Two strictly correlated electrons in an exponential cloud with a Gaussian core

In continuous three-dimensional space, two electrons have a density ρ that is the sum of a part ∝ exp(−r²), holding 1.5, and a part ∝ exp(−r), holding 0.5. Pairs at distance d repel with w = exp(−d/2)/d. V is the least mean repulsion of any plan, a joint distribution of the two positions with density ρ.

Bounds on the repulsion are rounded outwards (lower ones down, upper ones up). Gaps come from the printed numbers.

The distance is at most r₁ + r₂, with equality on opposite sides of the centre. Its mean is therefore at most ∫rρ ≈ 1.5·1.1284 + 0.5·3 = 3.1926, and as w is falling and convex, V ≥ w(∫rρ) ≥ 0.0634. Convexity also makes it best to match small radii with large ones, since swapping partners brings two distances closer together whenever one pair has both larger radii. With N(r) the mean number within r, the optimal plan has N(r₁) = t and N(r₂) = 2 − t, for t uniform in (0, 1). The two radii meet at r = 1.24.

To bound its energy, cut t into K equal slices. Since w is convex, a pair's mean repulsion in a slice is at least w at its mean distance (Jensen), and at most the chord of w there, drawn across all distances that the positions' ranges allow (w at the least, if they are unbounded). For K = 5, with the chords from unrounded radii:
t | inner radius | outer radius | mean distance | repulsion ≥ | ≤
0 to 0.2 | 0 to 0.590 | 3.11 to ∞ | 0.4319 + 4.678 | 0.0152 | 0.0680
0.2 to 0.4 | 0.590 to 0.781 | 2.02 to 3.11 | 0.6903 + 2.452 | 0.0661 | 0.0760
0.4 to 0.6 | 0.781 to 0.939 | 1.65 to 2.02 | 0.8612 + 1.812 | 0.0982 | 0.1014
0.6 to 0.8 | 0.939 to 1.09 | 1.42 to 1.65 | 1.014 + 1.528 | 0.1103 | 0.1123
0.8 to 1 | 1.09 to 1.24 | 1.24 to 1.42 | 1.166 + 1.330 | 0.1150 | 0.1166

Averaging over the slices, with the last upper bound standing for V in gap/V:
K | V ≥ | V ≤ | gap/V | time
1 | 0.0634 | 0.4313 | 446% | <0.01 s
2 | 0.0743 | 0.1739 | 121% | <0.01 s
5 | 0.08096 | 0.09486 | 17% | 0.01 s
20 | 0.08230 | 0.08311 | 0.98% | 0.04 s
100 | 0.082415 | 0.082453 | 0.046% | 0.2 s
500 | 0.08242105 | 0.08242299 | 0.0024% | 0.8 s

The dual certificate is the Kantorovich potential u, with u′(r) = w′(r + f), where f is the partner's radius, and u(∞) = 0. Then u(r₁) + u(r₂) − w(d) is greatest on the plan, where it equals 0.2351, so V = ∫ρu − 0.2351. Uncertified values:
r | N(r) | f | w(r + f) | u(r) | u(f)
0.2 | 0.009 | 7.60 | 0.0026 | 0.2350 | 0.0027
0.36 | 0.052 | 5.27 | 0.0106 | 0.2344 | 0.0113
0.53 | 0.151 | 3.61 | 0.0305 | 0.2320 | 0.0336
0.69 | 0.297 | 2.408 | 0.0686 | 0.2260 | 0.0777
0.82 | 0.447 | 1.905 | 0.0940 | 0.2168 | 0.1122
0.94 | 0.602 | 1.645 | 0.1062 | 0.2062 | 0.1351
1.1 | 0.815 | 1.407 | 0.1139 | 0.1904 | 0.1586
1.2 | 0.945 | 1.29 | 0.1156 | 0.1801 | 0.1706
1.3 | 1.066 | 1.191 | 0.1155 | 0.1696 | 0.1810
1.5 | 1.277 | 1.031 | 0.1115 | 0.1492 | 0.1974
2 | 1.593 | 0.78714 | 0.0890 | 0.1047 | 0.2194
3.6 | 1.849 | 0.531 | 0.0307 | 0.0338 | 0.2320